A lower bound worked in full for H₂SiSe with Si–Se at 2.5 Å, (4e, 4o)

The model geometry is planar C2v, with these bond lengths in Å: Si–Se 2.08; each Si–H 1.49. Angle: H1–Si–H2 110°. From there Si–Se is set to 2.5 Å, the pieces moving rigidly. H is the Coulomb Hamiltonian of 4 electrons in the 4 natural orbitals of a ¹A₁ CASSCF/def2-SVP solution, with 23 inner orbitals (12 a₁, 1 a₂, 4 b₁, 6 b₂) kept full.

Orbitals (C2v labels; main atomic weights):
1 (a₁): σ(Si–Se); Se 4p 54%, Si 3p 27%
2 (b₁): π(Si–Se); Se 4p 69%, Si 3p 31%
3 (b₁): π*(Si–Se); Si 3p 66%, Se 4p 32%
4 (a₁): σ*(Si–Se); Se 4p 44%, Si 3p 23%, Si 3s 23%

With E_pq = Σ_σ a†_pσ a_qσ, and leaving out the constant energy of the nuclei and inner orbitals, H = Σ h_pq E_pq + ½ Σ (pq|rs)(E_pq E_rs − δ_qr E_ps). The integrals below, rounded to whole millihartrees (mEh), define this finite model, whose lower bounds say nothing about the continuum. Those not related to them by permutation symmetry are zero.
h₁₁ = −1428, h₂₂ = −1235, h₃₃ = −1059, h₄₄ = −1107, h₁₄ = −43, h₂₃ = −104
(11|11) = 385, (22|22) = 322, (33|33) = 309, (44|44) = 370, (11|22) = 313, (11|33) = 301, (11|44) = 369, (22|33) = 292, (22|44) = 312, (33|44) = 308
(12|12) = 23, (13|13) = 22, (14|14) = 99, (23|23) = 93, (24|24) = 18, (34|34) = 28
(11|14) = −3, (11|23) = 15, (12|13) = −8, (12|24) = −1, (12|34) = 22, (13|24) = 14, (13|34) = −15, (14|22) = 25, (14|23) = 77, (14|33) = −21, (14|44) = −1, (22|23) = 48, (23|33) = −8, (23|44) = 14, (24|34) = −6

Enclose its lowest singlet energy E by a trial state and a certificate short enough to check.

Energy bounds are rounded outwards (lower ones down, upper ones up), and floors on eigenvalues and the certificate's constant are rounded down. Gaps come from the printed energies.

The determinant Φ with occupations |2200⟩ has E₀ = 2h₁₁ + 2h₂₂ + (11|11) + (22|22) + 4(11|22) − 2(12|12) = −3413. These orthogonal functions have its spin:
E₃₂E₄₁Φ, with squared norm 4 and coupling to Φ −2(13|24) + 4(14|23) = 280
E₃₂²Φ/2, with coupling to Φ (23|23) = 93, lies −2h₂₂ + 2h₃₃ − (22|22) + (33|33) − 4(11|22) + 4(11|33) + 2(12|12) − 2(13|13) = 293 above it
E₄₁²Φ/2, with coupling to Φ (14|14) = 99
E₃₁²E₄₂²Φ/4, with coupling to Φ 0
On Φ and these, H − E₀ has the lower triangle [0; 280, 2502; 93, 264, 293; 99, 264, 0, 633; 0, 280, 99, 93, 936]. The coefficients 1, −0.07, −0.23, −0.12, 0.06 give E ≤ −3413 − 58.9833/1.0905 ≤ −3467.08. Full CI, which is numerically exact, gives E ≤ −3473.404, so the correlation energy E₀ − E is 60.404 mEh.

On 4 electrons, H is a sum over pairs of K = (h + h′)/3 + v, where h and h′ act on the pair's two electrons and v is their repulsion. A singlet has on average 3 singlet and 3 triplet pairs. Each costs at least K's lowest eigenvalue for its spin (the D condition). The normalized pair 11 has 2×(−1428)/3 + 385 = −567.0, and 12 has (−1428 − 1235)/3 + 313 ± 23. Here are K's blocks, as rounded lower triangles, each with a floor on its eigenvalues that was proved by exact elimination.
Singlet 11, 14, 22, 23, 33, 44: [−567.0; −24.5, −377.0; 23.0, −1.4, −501.3; −11.3, 36.0, 18.9, −379.7; 22.0, −21.2, 93.0, −60.3, −397.0; 99.0, −21.7, 18.0, −8.5, 28.0, −368.0] ≥ −611.4
Singlet 12, 13, 24, 34: [−551.7; −27.7, −506.0; 9.7, 99.0, −450.7; 91.0, −50.3, −26.7, −386.0] ≥ −605.1
Triplet 12, 13, 24, 34: [−597.7; −11.7, −550.0; −11.7, −55.0, −486.7; −63.0, 20.3, −14.7, −442.0] ≥ −624.1
Triplet 14, 23: [−575.0; 8.0, −565.7] ≥ −579.7
So E ≥ −3×611.4 − 3×624.1 = −3706.5, a gap of 386% of the correlation energy.

Holes give the Q condition. The full shell has the Fock elements F₁₁ = −1428 + 385 + 2×313 − 23 + 2×301 − 22 + 2×369 − 99 = 779, F₂₂ = −1235 + 322 + 2×313 − 23 + 2×292 − 93 + 2×312 − 18 = 787, F₃₃ = −1059 + 309 + 2×301 − 22 + 2×292 − 93 + 2×308 − 28 = 909, F₄₄ = −1107 + 370 + 2×369 − 99 + 2×312 − 18 + 2×308 − 28 = 1096, F₁₄ = −23 and F₂₃ = 8, and the energy tr(h + F) = −1258. Its 4 holes have −F for h and the same repulsion, and form 3 singlet and 3 triplet pairs.
Singlet 11, 14, 22, 23, 33, 44: [−134.3; 6.6, −157.0; 23.0, −1.4, −202.7; −11.3, 36.0, 64.1, −180.3; 22.0, −21.2, 93.0, −15.1, −297.0; 99.0, 9.4, 18.0, −8.5, 28.0, −360.7] ≥ −402.4
Singlet 12, 13, 24, 34: [−186.0; 4.3, −239.7; 31.7, 99.0, −297.7; 91.0, −28.3, 5.3, −332.3] ≥ −386.8
Triplet 12, 13, 24, 34: [−232.0; 20.3, −283.7; −33.7, −55.0, −333.7; −63.0, −1.7, 17.3, −388.3] ≥ −411.9
Triplet 14, 23: [−355.0; 8.0, −366.3] ≥ −370.5
So E ≥ −1258 − 3×402.4 − 3×411.9 = −3700.9, a gap of 377%.

Subtracting squares first does better. Let γ_pq = ⟨E_pq⟩ and Γ_pq,rs = Σ_στ ⟨a†_pσ a†_qτ a_sτ a_rσ⟩ = Γ_qp,sr = Γ_rs,pq in a real state, so that ⟨H⟩ = Σ h_pq γ_pq + ½ Σ (pr|qs) Γ_pq,rs. ‖B‖² is ⟨B†B⟩ summed over any spin components, P†_pq = a†_p↑a†_q↓ + a†_q↑a†_p↓ (one term if p = q), and T†_pq creates a normalized triplet pair.
s₁ = ‖E₂₃ + 0.83E₁₄ + 0.44E₃₂ + 0.28E₄₁‖² = 0.0784γ₁₁ + 0.1936γ₂₂ + γ₃₃ + 0.6889γ₄₄ + 0.7673Γ₁₄,₄₁ + 1.1936Γ₂₃,₃₂ + 0.4648Γ₁₁,₄₄ + 1.2904Γ₁₂,₄₃ + 1.9064Γ₁₃,₄₂ + 0.88Γ₂₂,₃₃
s₂ = ‖T†₁₄‖² = 3 − 1.5γ₁₁ − 1.5γ₄₄ + 0.5Γ₁₄,₁₄ − 0.5Γ₁₄,₄₁
s₃ = ‖P†₂₂ + 0.6P†₂₃ + 0.15P†₃₃ + 0.1P†₁₄‖² = 1.7625 − 0.01γ₁₁ − 1.36γ₂₂ − 0.3825γ₃₃ − 0.01γ₄₄ − 1.38γ₂₃ + 0.01Γ₁₄,₁₄ + 0.01Γ₁₄,₄₁ + 0.5Γ₂₂,₂₂ + 0.36Γ₂₃,₂₃ + 0.36Γ₂₃,₃₂ + 0.01125Γ₃₃,₃₃ + 0.2Γ₁₄,₂₂ + 0.12Γ₁₄,₂₃ + 0.12Γ₁₄,₃₂ + 0.03Γ₁₄,₃₃ + 1.2Γ₂₂,₂₃ + 0.15Γ₂₂,₃₃ + 0.18Γ₂₃,₃₃
s₄ = ‖E₁₂ + 0.64E₄₃ − 0.08E₃₄‖² = γ₂₂ + 0.4096γ₃₃ + 0.0064γ₄₄ + Γ₁₂,₂₁ + 0.416Γ₃₄,₄₃ + 1.28Γ₁₃,₂₄ − 0.16Γ₁₄,₂₃ − 0.1024Γ₃₃,₄₄
s₅ = ‖P†₁₁ + 0.5P†₂₂ + 0.24P†₃₃ + 0.18P†₄₄‖² = 1.34 − γ₁₁ − 0.25γ₂₂ − 0.0576γ₃₃ − 0.0324γ₄₄ + 0.5Γ₁₁,₁₁ + 0.125Γ₂₂,₂₂ + 0.0288Γ₃₃,₃₃ + 0.0162Γ₄₄,₄₄ + 0.5Γ₁₁,₂₂ + 0.24Γ₁₁,₃₃ + 0.18Γ₁₁,₄₄ + 0.12Γ₂₂,₃₃ + 0.09Γ₂₂,₄₄ + 0.0432Γ₃₃,₄₄
s₆ = ‖E₁₄ − 0.25E₃₃ + 0.18E₃₂ + 0.15E₄₁‖² = 0.0225γ₁₁ + 0.0324γ₂₂ + 0.0625γ₃₃ + γ₄₄ − 0.09γ₂₃ + 1.0225Γ₁₄,₄₁ + 0.0324Γ₂₃,₃₂ + 0.0625Γ₃₃,₃₃ + 0.3Γ₁₁,₄₄ + 0.36Γ₁₂,₄₃ + 0.054Γ₁₃,₄₂ − 0.575Γ₁₃,₄₃ − 0.09Γ₂₃,₃₃
s₇ = ‖P†₁₃ − 0.7P†₁₂ − 0.24P†₃₄‖² = 3.0952 − 1.49γ₁₁ − 0.49γ₂₂ − 1.0576γ₃₃ − 0.0576γ₄₄ + 0.48γ₁₄ + 1.4γ₂₃ + 0.49Γ₁₂,₁₂ + 0.49Γ₁₂,₂₁ + Γ₁₃,₁₃ + Γ₁₃,₃₁ + 0.0576Γ₃₄,₃₄ + 0.0576Γ₃₄,₄₃ − 1.4Γ₁₂,₁₃ − 1.4Γ₁₂,₃₁ + 0.336Γ₁₂,₃₄ + 0.336Γ₁₂,₄₃ − 0.48Γ₁₃,₃₄ − 0.48Γ₁₃,₄₃
s₈ = ‖P†₁₂ + 0.73P†₁₃ + 0.14P†₃₄‖² = 3.105 − 1.5329γ₁₁ − γ₂₂ − 0.5525γ₃₃ − 0.0196γ₄₄ − 0.2044γ₁₄ − 1.46γ₂₃ + Γ₁₂,₁₂ + Γ₁₂,₂₁ + 0.5329Γ₁₃,₁₃ + 0.5329Γ₁₃,₃₁ + 0.0196Γ₃₄,₃₄ + 0.0196Γ₃₄,₄₃ + 1.46Γ₁₂,₁₃ + 1.46Γ₁₂,₃₁ + 0.28Γ₁₂,₃₄ + 0.28Γ₁₂,₄₃ + 0.2044Γ₁₃,₃₄ + 0.2044Γ₁₃,₄₃
s₉ = ‖P†₁₁ − 0.36P†₁₄ + 0.2P†₄₄ − 0.08P†₂₃‖² = 1.312 − 1.1296γ₁₁ − 0.0064γ₂₂ − 0.0064γ₃₃ − 0.1696γ₄₄ + 0.864γ₁₄ + 0.5Γ₁₁,₁₁ + 0.1296Γ₁₄,₁₄ + 0.1296Γ₁₄,₄₁ + 0.0064Γ₂₃,₂₃ + 0.0064Γ₂₃,₃₂ + 0.02Γ₄₄,₄₄ − 0.72Γ₁₁,₁₄ − 0.16Γ₁₁,₂₃ + 0.2Γ₁₁,₄₄ + 0.0576Γ₁₄,₂₃ + 0.0576Γ₁₄,₃₂ − 0.144Γ₁₄,₄₄ − 0.032Γ₂₃,₄₄
s₁₀ = ‖E₂₄ + 0.73E₁₃ + 0.34E₃₄ + 0.1E₃₁‖² = 0.01γ₁₁ + 0.5329γ₃₃ + 1.1156γ₄₄ + 0.068γ₁₄ + 0.5429Γ₁₃,₃₁ + Γ₂₄,₄₂ + 0.1156Γ₃₄,₄₃ + 0.146Γ₁₁,₃₃ + 0.2Γ₁₂,₃₄ + 0.068Γ₁₃,₃₄ + 1.46Γ₁₄,₃₂ + 0.4964Γ₁₄,₃₃ + 0.68Γ₂₄,₄₃

In ⟨H⟩ − 71s₁ − 45.9s₂ − 52s₃ − 20s₄ − 39s₅ − 102s₆ − 22.4s₇ − 12.8s₈ − 66s₉ − 19s₁₀, these coefficients change:
constant: −3×45.9 − 1.7625×52 − 1.34×39 − 3.0952×22.4 − 3.105×12.8 − 1.312×66 ≥ −477.28
γ₁₁: −1428 − 0.0784×71 + 1.5×45.9 + 0.01×52 + 39 − 0.0225×102 + 1.49×22.4 + 1.5329×12.8 + 1.1296×66 − 0.01×19 ≈ −1200.13
γ₂₂: −1235 − 0.1936×71 + 1.36×52 − 20 + 0.25×39 − 0.0324×102 + 0.49×22.4 + 12.8 + 0.0064×66 ≈ −1167.38
γ₃₃: −1059 − 71 + 0.3825×52 − 0.4096×20 + 0.0576×39 − 0.0625×102 + 1.0576×22.4 + 0.5525×12.8 + 0.0064×66 − 0.5329×19 ≈ −1101.37
γ₄₄: −1107 − 0.6889×71 + 1.5×45.9 + 0.01×52 − 0.0064×20 + 0.0324×39 − 102 + 0.0576×22.4 + 0.0196×12.8 + 0.1696×66 − 1.1156×19 ≈ −1195.87
γ₁₄: −86 − 0.48×22.4 + 0.2044×12.8 − 0.864×66 − 0.068×19 ≈ −152.45
γ₂₃: −208 + 1.38×52 + 0.09×102 − 1.4×22.4 + 1.46×12.8 ≈ −139.73
Γ₁₁,₁₁: 192.5 − 0.5×39 − 0.5×66 = 140
Γ₁₂,₁₂: 313 − 0.49×22.4 − 12.8 ≈ 289.22
Γ₁₂,₂₁: 23 − 20 − 0.49×22.4 − 12.8 ≈ −20.78
Γ₁₃,₁₃: 301 − 22.4 − 0.5329×12.8 ≈ 271.78
Γ₁₃,₃₁: 22 − 22.4 − 0.5329×12.8 − 0.5429×19 ≈ −17.54
Γ₁₄,₁₄: 369 − 0.5×45.9 − 0.01×52 − 0.1296×66 ≈ 336.98
Γ₁₄,₄₁: 99 − 0.7673×71 + 0.5×45.9 − 0.01×52 − 1.0225×102 − 0.1296×66 ≈ −45.9
Γ₂₂,₂₂: 161 − 0.5×52 − 0.125×39 ≈ 130.13
Γ₂₃,₂₃: 292 − 0.36×52 − 0.0064×66 ≈ 272.86
Γ₂₃,₃₂: 93 − 1.1936×71 − 0.36×52 − 0.0324×102 − 0.0064×66 ≈ −14.19
Γ₂₄,₄₂: 18 − 19 = −1
Γ₃₃,₃₃: 154.5 − 0.01125×52 − 0.0288×39 − 0.0625×102 ≈ 146.42
Γ₃₄,₃₄: 308 − 0.0576×22.4 − 0.0196×12.8 ≈ 306.46
Γ₃₄,₄₃: 28 − 0.416×20 − 0.0576×22.4 − 0.0196×12.8 − 0.1156×19 ≈ 15.94
Γ₄₄,₄₄: 185 − 0.0162×39 − 0.02×66 ≈ 183.05
Γ₁₁,₁₄: −6 + 0.72×66 = 41.52
Γ₁₁,₂₂: 23 − 0.5×39 = 3.5
Γ₁₁,₂₃: −16 + 0.16×66 = −5.44
Γ₁₁,₃₃: 22 − 0.24×39 − 0.146×19 ≈ 9.87
Γ₁₁,₄₄: 99 − 0.4648×71 − 0.18×39 − 0.3×102 − 0.2×66 ≈ 15.18
Γ₁₂,₁₃: 30 + 1.4×22.4 − 1.46×12.8 ≈ 42.67
Γ₁₂,₃₁: −16 + 1.4×22.4 − 1.46×12.8 ≈ −3.33
Γ₁₂,₃₄: 28 − 0.336×22.4 − 0.28×12.8 − 0.2×19 ≈ 13.09
Γ₁₂,₄₃: 154 − 1.2904×71 − 0.36×102 − 0.336×22.4 − 0.28×12.8 ≈ 14.55
Γ₁₃,₂₄: 44 − 1.28×20 = 18.4
Γ₁₃,₃₄: −30 + 0.48×22.4 − 0.2044×12.8 − 0.068×19 ≈ −23.16
Γ₁₃,₄₂: 154 − 1.9064×71 − 0.054×102 ≈ 13.14
Γ₁₃,₄₃: −42 + 0.575×102 + 0.48×22.4 − 0.2044×12.8 ≈ 24.79
Γ₁₄,₂₂: −2 − 0.2×52 = −12.4
Γ₁₄,₂₃: 44 − 0.12×52 + 0.16×20 − 0.0576×66 ≈ 37.16
Γ₁₄,₃₂: 28 − 0.12×52 − 0.0576×66 − 1.46×19 ≈ −9.78
Γ₁₄,₃₃: −30 − 0.03×52 − 0.4964×19 ≈ −40.99
Γ₁₄,₄₄: −2 + 0.144×66 ≈ 7.5
Γ₂₂,₂₃: 96 − 1.2×52 = 33.6
Γ₂₂,₃₃: 93 − 0.88×71 − 0.15×52 − 0.12×39 = 18.04
Γ₂₂,₄₄: 18 − 0.09×39 = 14.49
Γ₂₃,₃₃: −16 − 0.18×52 + 0.09×102 = −16.18
Γ₂₃,₄₄: −12 + 0.032×66 ≈ −9.89
Γ₂₄,₄₃: −12 − 0.68×19 = −24.92
Γ₃₃,₄₄: 28 + 0.1024×20 − 0.0432×39 ≈ 28.36
Sharing each, unrounded, among its equal moments gives new integrals, and a new K.
Singlet 11, 14, 22, 23, 33, 44: [−520.09; −6.57, −507.59; 3.50, −8.77, −518.00; −3.85, 13.69, −9.18, −497.59; 9.87, −28.99, 18.04, −44.38, −441.41; 15.18, −30.63, 14.49, −6.99, 28.36, −431.15] ≥ −523.27
Singlet 12, 13, 24, 34: [−520.72; −3.62, −512.92; −1.41, 15.77, −476.75; 13.82, −24.59, −21.75, −443.34] ≥ −523.27
Triplet 12, 13, 24, 34: [−479.17; −0.29, −477.85; −0.59, 2.63, −474.75; −0.73, 1.44, 3.17, −475.23] ≥ −479.41
Triplet 14, 23: [−415.79; 23.47, −469.20] ≥ −478.05
So E ≥ −477.28 − 3×523.27 − 3×479.41 = −3485.32, a gap of 20%, and with the short trial state −3485.32 ≤ E ≤ −3467.08.

What each square buys, with the weights optimized afresh each time:
square | E ≥ with those up to it | E ≥ with all but it
s₁ | −3621.4 | −3608.4
s₂ | −3586.8 | −3524.8
s₃ | −3566.1 | −3535.2
s₄ | −3548.0 | −3505.2
s₅ | −3530.6 | −3518.4
s₆ | −3521.2 | −3517.7
s₇ | −3508.9 | −3513.0
s₈ | −3506.7 | −3508.3
s₉ | −3491.5 | −3506.7
s₁₀ | −3484.6 | −3491.5

A semidefinite program over all squares of aa, a†a† and a†a (DQG) certifies −3476.25 (a gap of 4.7%, in 0.02 s). Adding T1 and T2′, the sums of two squares of cubic operators whose three-electron terms cancel, gives −3473.755 (a gap of 0.58%, in 0.04 s).